Replacing the long-range repulsion in a C₁₂H₁₂ non-Kekulé diradical with one hexagon by a short-range lower bound

The molecule is C₁₂H₁₂, with the SMILES [CH2]C=CC=Cc1cccc([CH2])c1. Its 12 carbons, numbered in that order, have one π orbital each, and the 12 bonds are 1–2–…–11, 6–12 and 10–12. The Hamiltonian is H = −t Σ hᵢⱼ + U Σ nᵢ↑nᵢ↓ + Σ Vᵢⱼ(nᵢ − 1)(nⱼ − 1), where hᵢⱼ = Σσ (c†ᵢσ cⱼσ + h.c.) hops along a bond. Here t = 2.4 eV and U = 11.26 eV. The geometry is idealized as flat, with bonds of 1.4 Å, regular rings, radial bonds from the rings and 120° angles in the chains; 1–2–3–4, 2–3–4–5, 3–4–5–6 and 4–5–6–12 are trans. The last sum has each pair of atoms once. At r Å apart, Vᵢⱼ is Ohno's form U/√(1 + (Ur/14.4)²) rounded to 0.01 eV, which at the shortest distances gives 7.59 eV at 1.40 Å, 5.25 eV at 2.425 Å and 4.68 eV at 2.80 Å.

E₀ is the lowest energy of this finite Pariser–Parr–Pople model with 12 π electrons. How much of the repulsion can a short-range model keep, while staying below it as an operator?

Bounds are rounded outwards (lower ones down, upper ones up), and the uniform repulsion W is rounded down. Errors come from the printed numbers.

Up to one-body terms the repulsion is ½Σᵢⱼ Vᵢⱼnᵢnⱼ, with Vᵢᵢ = U. Some of its rows are:
atom 1: 11.26, 7.59, 5.25, 3.67, 2.87, 2.31, 2.20, 1.82, 1.63, 1.67, 1.47, 1.95
atom 2: 7.59, 11.26, 7.59, 5.25, 3.67, 2.87, 2.77, 2.20, 1.92, 1.95, 1.67, 2.31
atom 3: 5.25, 7.59, 11.26, 7.59, 5.25, 3.67, 3.28, 2.51, 2.20, 2.31, 1.95, 2.87
atom 4: 3.67, 5.25, 7.59, 11.26, 7.59, 5.25, 4.68, 3.28, 2.77, 2.87, 2.31, 3.67
atom 5: 2.87, 3.67, 5.25, 7.59, 11.26, 7.59, 5.25, 3.67, 3.28, 3.67, 2.87, 5.25
atom 6: 2.31, 2.87, 3.67, 5.25, 7.59, 11.26, 7.59, 5.25, 4.68, 5.25, 3.67, 7.59

Put xᵢ = nᵢ − 1, so that Σxᵢ = 0; all eigenvalues below are on such neutral vectors. If V − W is positive semidefinite on them, dropping ½x·(V − W)x can only lower the energy. This is Onsager's argument, and it leaves the repulsion W and a one-body potential. The simpler model's ground state, tried in the full H, also gives an upper bound. A uniform on-site W can be as large as V's least eigenvalue, 1.764 eV, whose charge pattern is (0.02, 0.003, −0.03, 0.14, −0.22, 0.51, −0.38, 0.33, −0.32, 0.41, −0.08, −0.37). With W = 1.76 eV, the dropped term's mean in H's numerical ground state is spread over V's eigenvectors as follows.

eigenvalue v | ⟨x²⟩ along it | ½(v − 1.76)⟨x²⟩
1.764 | 0.7902 | 0.002
2.265 | 0.5988 | 0.151
2.567 | 0.5700 | 0.230
2.931 | 0.5534 | 0.324
3.225 | 0.5195 | 0.381
4.706 | 0.3482 | 0.513
5.175 | 0.2939 | 0.502
7.506 | 0.2120 | 0.609
10.334 | 0.1537 | 0.659
13.341 | 0.1241 | 0.719
23.371 | 0.0351 | 0.379

A small semidefinite program then chooses, for each of three ranges, a W that is positive semidefinite on neutral vectors and makes that mean nearly least, and V − W ⪰ 0 is checked exactly after rounding. The longest-ranged W is not shown. The table has each entry where some W isn't 0.

atom or pair | V | W on-site | W up to one bond
1 | 11.26 | 5.06 | 7.39
2 | 11.26 | 1.28 | 4.89
3 | 11.26 | 3.10 | 2.91
4 | 11.26 | 1.48 | 4.00
5 | 11.26 | 3.37 | 4.47
6 | 11.26 | 0.03 | 3.43
7 | 11.26 | 2.66 | 4.59
8 | 11.26 | 1.30 | 5.29
9 | 11.26 | 2.87 | 4.61
10 | 11.26 | 0.37 | 4.03
11 | 11.26 | 5.69 | 5.03
12 | 11.26 | 3.53 | 4.07
1–2 | 7.59 | 0 | 2.82
2–3 | 7.59 | 0 | 0.65
3–4 | 7.59 | 0 | 0.81
4–5 | 7.59 | 0 | 1.48
5–6 | 7.59 | 0 | 1.17
6–7 | 7.59 | 0 | 1.03
6–12 | 7.59 | 0 | 0.97
7–8 | 7.59 | 0 | 1.80
8–9 | 7.59 | 0 | 1.73
9–10 | 7.59 | 0 | 1.26
10–11 | 7.59 | 0 | 1.44
10–12 | 7.59 | 0 | 1.24

Each interacting model's energy is certified by Barta's inequality in Lieb's cone of spin-reflection-positive states, in about 14 s. The best determinant found, with Sᶻ = 1, gives −23.921 eV, which is 1.336 eV above the last row's upper bound. Errors are measured from that bound, as shares of this correlation energy.

W | largest eigenvalue of V − W | dropped term's mean in H's state | Σ⟨nᵢ↑nᵢ↓⟩ in the simpler model | E₀ ≥ | E₀ ≤ | lower bound's error
none (Hartree) | 23.37 | 8.163 | degenerate | −35.276 | – | 750%
uniform on-site | 21.61 | 4.469 | 2.52 | −30.568 | −24.144 | 398%
on-site | 20.84 | 3.367 | 2.36 | −29.211 | −24.473 | 296%
up to one bond | 16.31 | 1.642 | 2.25 | −27.068 | −25.047 | 136%
up to two bonds | 9.48 | 0.588 | 2.15 | −25.884 | −25.213 | 47%
all of V | 0.00 | 0.000 | 2.10 | −25.258 | −25.257 | –

Cutting V off in the fluctuations x, while keeping the one-body potential, isn't safe. Taking U alone or U and the bonds' Vᵢⱼ as W leaves least eigenvalues of −9.50 and −11.24 eV in V − W, and gives energies of about −14.488 and −30.859 eV, the first of which is above E₀.